¹¹B in the p3/2–p1/2 shell model with a surface delta force

¹¹B is modelled as three protons and four neutrons outside an inert ⁴He core, in the finite basis of the orbits 0p3/2 and 0p1/2 at ε = 0 and 3 MeV. They interact only through the surface delta force −4πA δ(Ω₁₂), with all radial integrals set to 1 and A = 1.2 MeV for pairs of isospin 0 and 2 MeV for isospin 1. Bound the ground-state energy E, the lowest of 62 levels.

After allowing for any numerical error, bounds are rounded outwards (lower ones down, upper ones up). Gaps come from the printed numbers, and each set of other percentages is rounded to sum to 100%, counting any unlisted rest.

Diagonal elements of the interaction V, in MeV:
p3/2–p3/2, J = 0…3: −4.00, −1.44, −0.80, −1.44
p3/2–p1/2, J = 1, 2: −2.40, −1.44 (T = 0) and 0, −1.60 (T = 1)
p1/2–p1/2, J = 0, 1: −2.00, −1.20
Between J = 0 pairs in p3/2, p1/2, V ≈ [−4.00, −2.83; −2.83, −2.00].

Average over all determinants of protons (p3/2)³, neutrons (p3/2)⁴. Pair counts times means of the unrounded V, isospin 0 then 1, are 7.5·(−1.440) + 13.5·(−1.333) for p3/2–p3/2. With Σε = 0, this centroid gives E ≤ −28.79.

H is the sum over 21 pairs of V + (ε₁ + ε₂)/6, whose lowest eigenvalues, with their (J, T), are at least −5.702 (0, 1), −3.288 (1, 0), −2.092 (2, 1) and −1.441 (3, 0). So E ≥ 21·(−5.702) ≥ −119.75. By Sasaki's bound one pair state holds at most (7 − 1)/2 = 3 pairs, so filling the multiplets gives E ≥ 9·(−5.702) + 9·(−3.288) + 3·(−2.092) ≥ −87.19.

Minimizing ⟨H⟩ over two-body density matrices that obey necessary conditions gives a lower bound. Coupled to good angular momentum, the matrix has 15 entries, with ⟨T²⟩ ≥ 3/4. D, Q and G require ⟨O†O⟩ ≥ 0 for O = aa, a†a† and a†a, and T1 and T2 require ⟨O†O + OO†⟩ ≥ 0 for a†a†a† and a†a†a, in blocks labelled by the rank and isospin of O. Where a row's optimum clearly violates a block not yet imposed, one is named.
conditions | blocks, largest size | E ≥ | gap | violated eigenvalue | time
D | 6, 3 | −119.74 | 2140% | G(1, 0): −3.2 | 10 ms
DQ | 12, 3 | −68.12 | 869% | G(1, 0): −1.5 | 20 ms
DG | 14, 4 | −37.08 | 104% | Q(1, 0): −0.050 | 30 ms
DQG | 20, 4 | −36.99 | 102% | T1(1/2, 1/2): −0.083 | 30 ms
+T1 | 27, 5 | −35.54 | 66% | T2(3/2, 1/2): −0.033 | 40 ms
+T2 | 36, 17 | −35.21 | 58% | – | 80 ms
From above, Hartree–Fock (60 ms) gives −30.09 and diagonalization (62 states, 10 ms) gives −32.85. So −35.21 ≤ E ≤ −32.85 MeV, with the lower bound from the +T2 row, whose own certificate isn't printed. Gaps to that upper bound are shares of 4.06 MeV, the trial state's gain below the centroid.

In the trial state, the DQG certificate's squares make up its gap of 4.14 MeV (G 97%, Q 3%). Of its 8 G blocks, these matter most. Listed, from unrounded values, are the lowest eigenvalue at the DQ optimum, the MeV lost if the block is dropped, its squares' value in the trial state, and the main transitions in its leading square.
block | eigenvalue | loss | value | transitions
(1, 0) | −1.50 | 9.3 | 1.91 | 53% p1/2→p3/2, 19% p3/2→p3/2, 17% p3/2→p1/2
(2, 0) | −1.30 | 0.76 | 0.29 | 70% p1/2→p3/2, 30% p3/2→p1/2
(1, 1) | −0.17 | 0.38 | 1.30 | 52% p1/2→p3/2, 30% p3/2→p3/2, 12% p3/2→p1/2
(3, 0) | −1.13 | 0.12 | 0.49 | 100% p3/2→p3/2

The orbits' occupations (uncertified), and the number of pairs in the fullest J = 0 isotriplet, with I the total spin:
optimum | p3/2 | p1/2 | pairs | ⟨I²⟩
DQ | 5.00 | 2.00 | 10.46 | −38.3
DQG | 5.70 | 1.30 | 3.02 | 0.0
+T1 | 5.94 | 1.06 | 2.93 | 0.04
+T2 | 6.05 | 0.95 | 2.81 | 0.2
Hartree–Fock | 6.11 | 0.89 | 1.89 | 6.5
diagonalization | 6.06 | 0.94 | 2.26 | 3.8
The +T2 optimum is still no state, as an odd number of nucleons has ⟨I²⟩ ≥ 3/4.

Neighbouring nuclei, with the same H, have these two lower bounds and upper bound:
nucleus | DQG | +T2, proton number fixed exactly | E ≤
⁹B | −24.41 | −21.55 | −20.26
¹⁰B | −31.14 | −27.55 | −27.12
¹¹B | −36.99 | −34.13 | −32.85
¹²B | −41.09 | −36.52 | −35.79
For ¹¹B itself, fixing the proton number sharpens the result to E ≥ −34.13 MeV. Removing a neutron from ¹¹B changes E by 5.30 to 7.01 MeV. E(¹⁰B) + E(¹²B) − 2E(¹¹B) is between 1.63 and 5.35, so ¹¹B lies below its neighbours' mean.